Lower bounds from spin-reflection positivity for a 16-site piece of the square lattice in the attractive Hubbard model

The sites, with one orbital each, lie on a square grid:

 1   2   3   4       5
 6   7   8   9  10  11
12  13      14  15  16

The 21 nearest-neighbour bonds are 1–2–3–4, 6–7–8–9–10–11, 12–13, 14–15–16, 1–6, 2–7, 3–8, 4–9, 5–11, 6–12, 7–13, 9–14, 10–15 and 11–16. The Hamiltonian is H = −t Σ hᵢⱼ + U Σ nᵢ↑nᵢ↓, where hᵢⱼ = Σσ (c†ᵢσ cⱼσ + h.c.) hops along a bond. Here t = 1 and U = −3, so energies are in units of t.

E(N) is the lowest energy of this finite lattice model with N electrons. We certify E(4) and its even neighbours.

Bounds are rounded outwards (lower ones down, upper ones up), unless marked ≈. Differences and percentages come from the printed numbers, and errors marked < are rounded up.

Every multiplet of 4 electrons has a state with two of each spin. Its amplitudes form a 120×120 matrix W, indexed by the up and down occupations a and b. H acts as L(W) = TW + WT + D∘W, where T is the one-body operator for two spinless fermions, ∘ multiplies entries and D(a, b) = −3a·b. So D is minus a Gram matrix.

Replacing a Hermitian W by |W| can't raise that term and changes no other, so some lowest state has W₀ ⪰ 0 (Lieb). If W ≻ 0 and L(W) ⪰ eW, then E(4) tr(W₀W) = tr(W₀L(W)) ≥ e tr(W₀W). This matrix form of Barta's bound needs only 120×120 factorizations for 14,400 amplitudes. The one-electron levels are ±2.8855, ±2.4922, ±1.8455, ±1.2527, ±0.9612, ±0.6290, ±0.4102 and 0 (twice). W = 1 has L(W) = 2T − 6, so the lowest two give e ≈ 2×(−5.3777) − 6 = −16.7554. The best determinant found gives −11.75459 and a converged Lanczos vector −12.33016. Errors below are measured from the latter, as shares of the correlation energy between the two, 0.57557.

The matrix exp(−βT) is a number-projected BCS state, and multiplying its entries by exp(−gD), a Gutzwiller factor, keeps it positive. With tr W² = 1 and δ = 10⁻⁷ added to the diagonal, the largest e and the Rayleigh quotient bracket E(4) (a dash is below −100):

β | g = 0 | g = 0.05 | g = 0.1 | g = 0.2 | g = 0.3
0.3 | [−13.9, −10.1] | [−14.1, −9.8] | [−14.3, −9.4] | [−14.7, −8.7] | [−15.1, −8.1]
0.5 | [−22.3, −11.1] | [−13.22, −11.0] | [−13.5, −10.7] | [−13.9, −10.0] | [−14.3, −9.2]
0.7 | [−67, −11.59] | [−18.2, −11.59] | [−12.95, −11.46] | [−13.4, −10.9] | [−13.8, −10.1]
1.5 | [–, −11.80] | [−34, −12.01] | [−18.3, −12.14] | [−12.91, −12.08] | [−12.99, −11.58]
3 | [–, −11.73] | [−43, −11.94] | [−27, −12.11] | [−18.4, −12.20] | [−16.5, −11.88]
10 | [–, −11.67] | [−73, −11.89] | [−57, −12.05] | [−47, −12.16] | [−44, −11.88]

The best lower bound here, at β = 1.5 and g = 0.2, errs by 101%, and the best upper bound, at β = 3 and g = 0.2, by 23%. The latter state's own lower bound is worse than that of W = 1. Lanczos vectors grown from W = 1 needn't be positive, so δ is tuned for their lower bounds.

steps | least eigenvalue of W | δ | E(4) ≥ | error | E(4) ≤ | error
4 | −0.03 | 0.1 | −13.56 | 214% | −11.309 | 177%
8 | −0.01 | 0.1 | −13.50 | 203% | −12.255 | 13%
12 | −0.002 | 0.03 | −13.71 | 240% | −12.3265 | 0.64%
16 | −2×10⁻⁵ | 0.001 | −12.47 | 24% | −12.33003 | 0.023%
24 | 10⁻⁵ | 10⁻⁴ | −12.388 | 10% | −12.33016 | <0.002%

After 70 Lanczos steps, W's eigenvalues begin 0.910, 0.213, 0.156, 0.145 and 0.135. With δ = 10⁻⁷ it proves −12.33019 ≤ E(4) ≤ −12.33016, in 0.05 s. Other sectors go the same way.

N | size of W | free electrons | E(N) ≥ | E(N) ≤ | E(N) − E(N − 2)
2 | 16 | −5.7710 | −6.3853 | −6.3852 | –
4 | 120 | −10.7554 | −12.3302 | −12.3301 | [−5.9450, −5.9448]
6 | 560 | −14.4464 | −17.4184 | −17.4183 | [−5.0883, −5.0881]

So at N = 4 the next pair costs 0.8565 to 0.8569 more than the last, against 1.2934 for free electrons.